A particle in a convex heptagon

The vertices are A(2, 0), B(5, 1), C(7, 2), D(6, 3), E(2, 3), F(0, 2) and G(0, 1). Bound the lowest eigenvalue λ of the continuum −∇² with hard walls.

Bounds are rounded outwards (lower ones down, upper ones up), and mean energies are rounded up. Gaps and errors come from the printed bounds.

Each side has a linear function d that vanishes on it, and a point's distance from it is d/|∇d|.

side | function | length | value at (5/2, 3/2) | length/distance
AB | d₁ = 3y + 2 − x | √10 | 4 | 5/2
BC | d₂ = 2y + 3 − x | √5 | 7/2 | 10/7
CD | d₃ = 9 − x − y | √2 | 5 | 2/5
DE | d₄ = 3 − y | 4 | 3/2 | 8/3
EF | d₅ = x + 4 − 2y | √5 | 7/2 | 10/7
FG | d₆ = x | 1 | 5/2 | 2/5
GA | d₇ = x + 2y − 2 | √5 | 7/2 | 10/7

The area is S = 14, the perimeter P = 16.285, and the last column adds up to Q = 10.252. As d₁ + d₄ + d₅ = 9, the inradius is R ≤ 9/(√10 + 1 + √5) ≤ 1.407. With j = 2.4048255… the first zero of J₀, the classical inequalities for convex regions give:

name | inequality | bound
Hersch | λ ≥ (π/2R)² | 1.246
Makai | λ ≥ (πP/4S)² | 0.8346
Faber–Krahn | λ ≥ πj²/S | 1.297
Pólya–Szegő | λ ≤ j²Q/2S | 2.118
Pólya | λ ≤ (πP/2S)² | 3.339

Next, |∇ψ|² = (7/15)(∂xψ − ∂yψ)² + (1/12)(2∂xψ + ∂yψ)² + (1/20)(2∂xψ + 3∂yψ)². The longest chords in these directions are (9/4)×(1, −1) (between E and (17/4, 3/4)), (5/2)×(2, 1) (between D and (1, 1/2)) and 1×(2, 3) (between A and (4, 3)). On a chord t×v, the squared derivative along v costs at least π²/t², so λ ≥ π²(112/1215 + 1/75 + 1/20) ≥ 1.534.

Barta's bound is the infimum of −∇²φ/φ for a positive φ. With φ = d₁^0.6 d₂^0.4 d₃^0.6 d₄^0.5 d₅^0.5 d₆^0.7 d₇^0.5 that ratio is

2.4/d₁² + 1.2/d₂² + 0.48/d₃² + 0.25/d₄² + 1.25/d₅² + 0.21/d₆² + 1.25/d₇² − 3.36/(d₁d₂) + 1.44/(d₁d₃) + 1.8/(d₁d₄) + 4.2/(d₁d₅) + 0.84/(d₁d₆) − 3/(d₁d₇) + 0.48/(d₂d₃) + 0.8/(d₂d₄) + 2/(d₂d₅) + 0.56/(d₂d₆) − 1.2/(d₂d₇) − 0.6/(d₃d₄) − 0.6/(d₃d₅) + 0.84/(d₃d₆) + 1.8/(d₃d₇) − 1/(d₄d₅) + 1/(d₄d₇) − 0.7/(d₅d₆) + 1.5/(d₅d₇) − 0.7/(d₆d₇).

Exact Bernstein coefficients on 20 triangles show it to be at least 1.24. At (2.5, 1.5), where d = (4, 3.5, 5, 1.5, 3.5, 2.5, 3.5), it is 1.245. This bound is below Faber–Krahn's.

Crouzeix–Raviart elements prove λ₂ ≥ 3.05, so Temple's bound is mean − variance/(3.05 − mean). The trial states are d₁d₂d₃d₄d₅d₆d₇ times a polynomial. The mean energy and variance below belong to the polynomial that is best for Temple, and Rayleigh's upper bound has its own.

degree | terms | mean | variance | Temple | Rayleigh | gap/Rayleigh | time
0 | 1 | 2.158 | 3.80 | no bound | 2.158 | – | 6 ms
1 | 3 | 2.069 | 3.18 | no bound | 2.047 | – | 9 ms
2 | 6 | 1.981 | 2.68 | no bound | 1.937 | – | 9 ms
4 | 15 | 1.953 | 1.853 | 0.263 | 1.900 | 86% | 10 ms
6 | 28 | 1.951 | 1.21 | 0.849 | 1.891 | 55% | 20 ms
8 | 45 | 1.955 | 0.9097 | 1.124 | 1.8879 | 40% | 50 ms

Lehmann–Goerisch with 876 quintic finite-element functions gives 1.885019 ≤ λ ≤ 1.885023. Measured from the latter, Temple's error at degree 8 is about 260 times Rayleigh's. At B, with 171.9°, ψ grows as r^1.05, but these polynomials as r².